The first electron miniband of a nonpolar ZnO/MgZnO superlattice with seven layers in 12.7 nm

At zero in-plane momentum, an electron's envelope u(z) has H = −(d/dz) p (d/dz) + V, with p = (38.1/m) meV nm² for a relative mass m. These model layers repeat without end:

layer | material | d (nm) | V (meV) | m
1 | Mg0.3Zn0.7O | 1.2 | 420 | 0.3
2 | ZnO | 3 | 0 | 0.24
3 | Mg0.1Zn0.9O | 0.5 | 140 | 0.26
4 | Mg0.3Zn0.7O | 0.5 | 420 | 0.3
5 | ZnO | 3.5 | 0 | 0.24
6 | Mg0.3Zn0.7O | 0.5 | 420 | 0.3
7 | ZnO | 3.5 | 0 | 0.24

Enclose miniband 1 for all Bloch vectors, in meV.

All bounds are rounded outwards (lower ones down, upper ones up). Widths, gaps and percentages come from the printed bounds.

A free (Neumann) cut lets u jump, so it can only lower the levels. A hard (Dirichlet) one forces u = 0, and can only raise them. Neither leaves any dependence on the Bloch vector. Cutting all seven interfaces leaves boxes with levels V + p(jπ/d)², from j = 0 if free and j = 1 if hard. Here p ≈ 127, 159, 146.54, 127, 159, 127, 159 and pπ²/d² ≈ 870, 174, 5785, 5014, 128, 5014, 128. Rounded outwards, the free levels start 0, 0 and the hard ones 128, 128.

Cutting through the middles of layers 1, 4 and 6 leaves three wells.

between layers | lowest free levels ≥ | lowest hard levels ≤
1 and 4 | 58.8 | 86.5
4 and 6 | 38.1, 185.0 | 94.0
6 and 1 | 46.5 | 83.3, 333.7

Sorted, these put miniband 1 in [38.1, 83.3] and miniband 2 above 46.5, which doesn't separate them.

Each level is certified by a count. A layer's solution with end values u and w gives ⟨H − E⟩ = a(u² + w²) − 2buw, where q = √(|E − V|/p), a = pq cot qd and b = pq/sin qd (hyperbolic if E < V). Adding these forms gives an exact Schur complement, a cyclic matrix in which neighbouring interfaces couple by −b (the last by +b if u is antiperiodic). So the levels below E number Σ ⌊qd/π⌋, over layers with E > V, plus that matrix's negative pivots (Wittrick–Williams).

By Floquet theory the bottom of miniband 1 is the first periodic level. At E = 46, with p and q unrounded in the later columns:

layer | E − V | q | qd | a | b
1 | −374 | 1.7161 | 2.059 | 225.149 | 56.514
2 | 46 | 0.5383 | 1.615 | −3.771 | 85.538
3 | −94 | 0.8009 | 0.400 | 308.579 | 285.388
4 | −374 | 1.7161 | 0.858 | 313.474 | 225.317
5 | 46 | 0.5383 | 1.884 | −27.679 | 89.826
6 | −374 | 1.7161 | 0.858 | 313.474 | 225.317
7 | 46 | 0.5383 | 1.884 | −27.679 | 89.826

From the interface before layer 1, the diagonal is 197.470, 221.378, 304.808, 622.053, 285.795, 285.795, 285.795 and the corner entry −89.826. These rounded entries have pivots 197, 205, 269, 319, 127, 222, 0.24, of the same signs as the exact ones, so the count is 0 + 0 = 0 and the bottom is above 46.

The top of miniband 1 is the first antiperiodic level. At E = 48.1:

layer | E − V | q | qd | a | b
1 | −371.9 | 1.7112 | 2.053 | 224.601 | 56.693
2 | 48.1 | 0.5504 | 1.651 | −7.054 | 87.668
3 | −91.9 | 0.7919 | 0.396 | 308.236 | 285.556
4 | −371.9 | 1.7112 | 0.856 | 313.155 | 225.465
5 | 48.1 | 0.5504 | 1.927 | −32.470 | 93.221
6 | −371.9 | 1.7112 | 0.856 | 313.155 | 225.465
7 | 48.1 | 0.5504 | 1.927 | −32.470 | 93.221

From the interface before layer 1, the diagonal is 192.131, 217.547, 301.182, 621.391, 280.685, 280.685, 280.685 and the corner entry 93.221. These rounded entries have pivots 192, 201, 263, 311, 117, 207, −0.074, of the same signs as the exact ones, so the count is 0 + 1 = 1 and the top is below 48.1.

Bisecting on the same count gives the levels for each choice of cut:

cut at | bottom ≥ | top ≤ | excess over the last row's width | time
every interface | 0 | 128 | 6024% | –
every barrier | 38.1 | 83.3 | 2063% | 0.2 s
middle of layer 1 only | 45.79 | 48.40 | 25% | 0.1 s on average
middle of layer 2 only | 44.56 | 48.79 | 102% | –
middle of layer 3 only | 39.8 | 50.4 | 407% | –
middle of layer 4 only | 41.8 | 52.6 | 417% | –
middle of layer 5 only | 43.9 | 59.7 | 656% | –
middle of layer 6 only | 45.3 | 60.5 | 627% | –
middle of layer 7 only | 42.5 | 54.2 | 460% | –
no cut | 46.01 | 48.10 | – | 65 ms

The free cut in layer 4 loses about 4.2 at the bottom. Adding γu² just after it and subtracting γu² just before it changes nothing in the uncut crystal, but makes the bound 44.65 at γ = 38, 46.01 at γ = 77 and 14.66 at γ = 150 meV nm. These γ are chosen from the uncut crystal's edge state, as about half, once and twice its p(du/dz)/u ≈ 77.0 there.

With no cut, the bottom is also at most 46.02 and the top at least 48.09, so the width lies in [2.07, 2.09]. Miniband 2 starts in [62.41, 62.42], so the gap above lies in [14.31, 14.33].